Three particles on a line with contact forces, of masses 1, 1 and ∞

In the 1D continuum (ħ = 1), three particles with masses 1, 1 and ∞ have
H = p₁²/2 + p₂²/2 − 6δ(x₁₂) − δ(x₁₃) − 3δ(x₂₃).
E is the bottom of the spectrum, with particle 3 fixed, with no exchange symmetry imposed. Here xᵢⱼ = xᵢ − xⱼ.

Final and intermediate bounds are rounded outwards (lower ones down, upper ones up). Percentage gaps come from the printed bounds.

1. Pairs. If the momentum k is conjugate to a separation x, the lowest level of ak² − gδ(x) is −g²/(4a). A sum of such terms is at least the sum of their minima, and repulsions can be dropped. If each particle splits its kinetic energy equally among its pairs, they get a = 1/2, 1/4, 1/4, and E ≥ −(36/(1/2) + 1/(1/4) + 9/(1/4))/4 = −28.

2. Better shares. Each of these momenta is conjugate to its pair's separation, and is squared using p₃ as a name for −p₁ − p₂:
k₁₂ = 0.6p₁ − 0.4p₂, k₁₂² = 0.6p₁² + 0.4p₂² − 0.24p₃²
k₁₃ = 2p₁/3 − p₃/3, k₁₃² = 2p₁²/3 − 2p₂²/9 + p₃²/3
k₂₃ = 0.56p₂ − 0.44p₃, k₂₃² = −0.2464p₁² + 0.56p₂² + 0.44p₃²
The kinetic energy is at least 0.83k₁₂² + 0.132k₁₃² + 0.352k₂₃², term by term:
p₁²: 0.6·0.83 + (2/3)·0.132 − 0.2464·0.352 ≤ 1/2
p₂²: 0.4·0.83 − (2/9)·0.132 + 0.56·0.352 ≤ 1/2
p₃²: −0.24·0.83 + (1/3)·0.132 + 0.44·0.352 ≤ 0
So E ≥ −(36/0.83 + 1/0.132 + 9/0.352)/4 ≥ −19.13.

3. Local energy. The kinks of ψ = exp(−(3|x₁₂| + |x₁₃| + 3|x₂₃|)) cancel every δ. With the particles in a given order, ψ decays along each gap at a rate that sums the coefficients across it. Let Q = Σ (change of rate at a particle)²/(its mass). With rates in units of 1, Hψ/ψ = −(1/2)Q. Up to symmetry the orders are
123: rates 4, 4; Q = 4² = 16
132: rates 4, 6; Q = 4² + 6² = 52
213: rates 6, 4; Q = 6² + 2² = 40
By Barta's inequality the worst order, 132, gives E ≥ −(1/2)·52 = −26.

4. The same ψ as a trial state. An order's weight is its relative multiplicity (1 unless marked) over the product of its rates:
Σ weights = 1/16 + 1/24 + 1/24 = 7/48 ≤ 0.14584,
Σ weights·Q = 16/16 + 52/24 + 40/24 = 29/6 ≥ 4.8333,
so E ≤ −(1/2)·4.8333/0.14584 ≤ −16.57.

Result: −19.13 ≤ E ≤ −16.57. Relative to the trial state's total binding, 16.57, the gaps are 69.0% (equal shares), 15.4% (tuned shares) and 56.9% (local energy). Orders equivalent to 132 hold 28.6% of ψ², and those equivalent to 123, with the largest weight, hold 42.9%.

The same argument bounds each pair of fragments. Their largest Q add up to one of these values, each shown for one split:
23 and 1: 3² = 9
13 and 2: 1² = 1
12 and 3: 3² + 3² = 18
So the break-up threshold is at least −(1/2)·18 = −9, and the cluster is bound by at least 7.57.

Second case. Three particles with masses 1, 1 and ∞ have
H = p₁²/2 + p₂²/2 − 4δ(x₁₂) − δ(x₁₃) − 6δ(x₂₃).

1. Pairs. If each particle splits its kinetic energy equally among its pairs, they get a = 1/2, 1/4, 1/4, and E ≥ −(16/(1/2) + 1/(1/4) + 36/(1/4))/4 = −45.

2. Better shares. Each of these momenta is conjugate to its pair's separation, and is squared using p₃ as a name for −p₁ − p₂:
k₁₂ = 0.77p₁ − 0.23p₂, k₁₂² = 0.77p₁² + 0.23p₂² − 0.1771p₃²
k₁₃ = 0.9p₁ − p₃/10, k₁₃² = 0.9p₁² − 0.09p₂² + p₃²/10
k₂₃ = 0.8p₂ − p₃/5, k₂₃² = −0.16p₁² + 0.8p₂² + p₃²/5
The kinetic energy is at least 0.598k₁₂² + 0.125k₁₃² + 0.467k₂₃², term by term:
p₁²: 0.77·0.598 + 0.9·0.125 − 0.16·0.467 ≤ 1/2
p₂²: 0.23·0.598 − 0.09·0.125 + 0.8·0.467 ≤ 1/2
p₃²: −0.1771·0.598 + 0.1·0.125 + 0.2·0.467 ≤ 0
So E ≥ −(16/0.598 + 1/0.125 + 36/0.467)/4 ≥ −27.97.

3. Local energy. The kinks of ψ = exp(−(2|x₁₂| + |x₁₃| + 6|x₂₃|)) cancel every δ. With rates in units of 1, Hψ/ψ = −(1/2)Q. Up to symmetry the orders are
123: rates 3, 7; Q = 3² + 4² = 25
132: rates 3, 8; Q = 3² + 8² = 73
213: rates 8, 7; Q = 8² + 1² = 65
By Barta's inequality the worst order, 132, gives E ≥ −(1/2)·73 = −36.5.

4. The same ψ as a trial state.
Σ weights = 1/21 + 1/24 + 1/56 = 3/28 ≤ 0.10715,
Σ weights·Q = 25/21 + 73/24 + 65/56 = 151/28 ≥ 5.3928,
so E ≤ −(1/2)·5.3928/0.10715 ≤ −25.16.

Result: −27.97 ≤ E ≤ −25.16. Relative to the trial state's total binding, 25.16, the gaps are 78.9% (equal shares), 11.2% (tuned shares) and 45.1% (local energy). Orders equivalent to 132 hold 38.9% of ψ², and those equivalent to 123, with the largest weight, hold 44.4%.

The same argument bounds each pair of fragments. Their largest Q add up to one of these values, each shown for one split:
23 and 1: 6² = 36
13 and 2: 1² = 1
12 and 3: 2² + 2² = 8
So the break-up threshold is at least −(1/2)·36 = −18, and the cluster is bound by at least 7.16.

Third case. Three particles with masses 1, 1 and ∞ have
H = p₁²/2 + p₂²/2 − δ(x₁₂) − 2δ(x₁₃) − 3δ(x₂₃).

1. Pairs. If each particle splits its kinetic energy equally among its pairs, they get a = 1/2, 1/4, 1/4, and E ≥ −(1/(1/2) + 4/(1/4) + 9/(1/4))/4 = −13.5.

2. Better shares. Each of these momenta is conjugate to its pair's separation, and is squared using p₃ as a name for −p₁ − p₂:
k₁₂ = 5p₁/8 − 3p₂/8, k₁₂² = 5p₁²/8 + 3p₂²/8 − 15p₃²/64
k₁₃ = 0.95p₁ − p₃/20, k₁₃² = 0.95p₁² − 0.0475p₂² + p₃²/20
k₂₃ = 0.92p₂ − 0.08p₃, k₂₃² = −0.0736p₁² + 0.92p₂² + 0.08p₃²
The kinetic energy is at least 0.245k₁₂² + 0.401k₁₃² + 0.464k₂₃², term by term:
p₁²: (5/8)·0.245 + 0.95·0.401 − 0.0736·0.464 ≤ 1/2
p₂²: (3/8)·0.245 − 0.0475·0.401 + 0.92·0.464 ≤ 1/2
p₃²: −(15/64)·0.245 + 0.05·0.401 + 0.08·0.464 ≤ 0
So E ≥ −(1/0.245 + 4/0.401 + 9/0.464)/4 ≥ −8.364.

3. Local energy. The kinks of ψ = exp(−(1/2)(|x₁₂| + 4|x₁₃| + 6|x₂₃|)) cancel every δ. With rates in units of 1/2, Hψ/ψ = −(1/8)Q. Up to symmetry the orders are
123: rates 5, 10; Q = 5² + 5² = 50
132: rates 5, 7; Q = 5² + 7² = 74
213: rates 7, 10; Q = 7² + 3² = 58
By Barta's inequality the worst order, 132, gives E ≥ −(1/8)·74 = −9.25.

4. The same ψ as a trial state.
Σ weights = 1/50 + 1/35 + 1/70 = 11/175 ≤ 0.062858,
Σ weights·Q = 50/50 + 74/35 + 58/70 = 138/35 ≥ 3.9428,
so E ≤ −(1/8)·3.9428/0.062858 ≤ −7.840.

Result: −8.364 ≤ E ≤ −7.840. Relative to the trial state's total binding, 7.840, the gaps are 72.2% (equal shares), 6.7% (tuned shares) and 18.0% (local energy). Orders equivalent to 132 hold 45.5% of ψ².

The same argument bounds each pair of fragments. Their largest Q add up to one of these values, each shown for one split:
23 and 1: 6² = 36
13 and 2: 4² = 16
12 and 3: 1² + 1² = 2
So the break-up threshold is at least −(1/8)·36 = −4.5, and the cluster is bound by at least 3.34.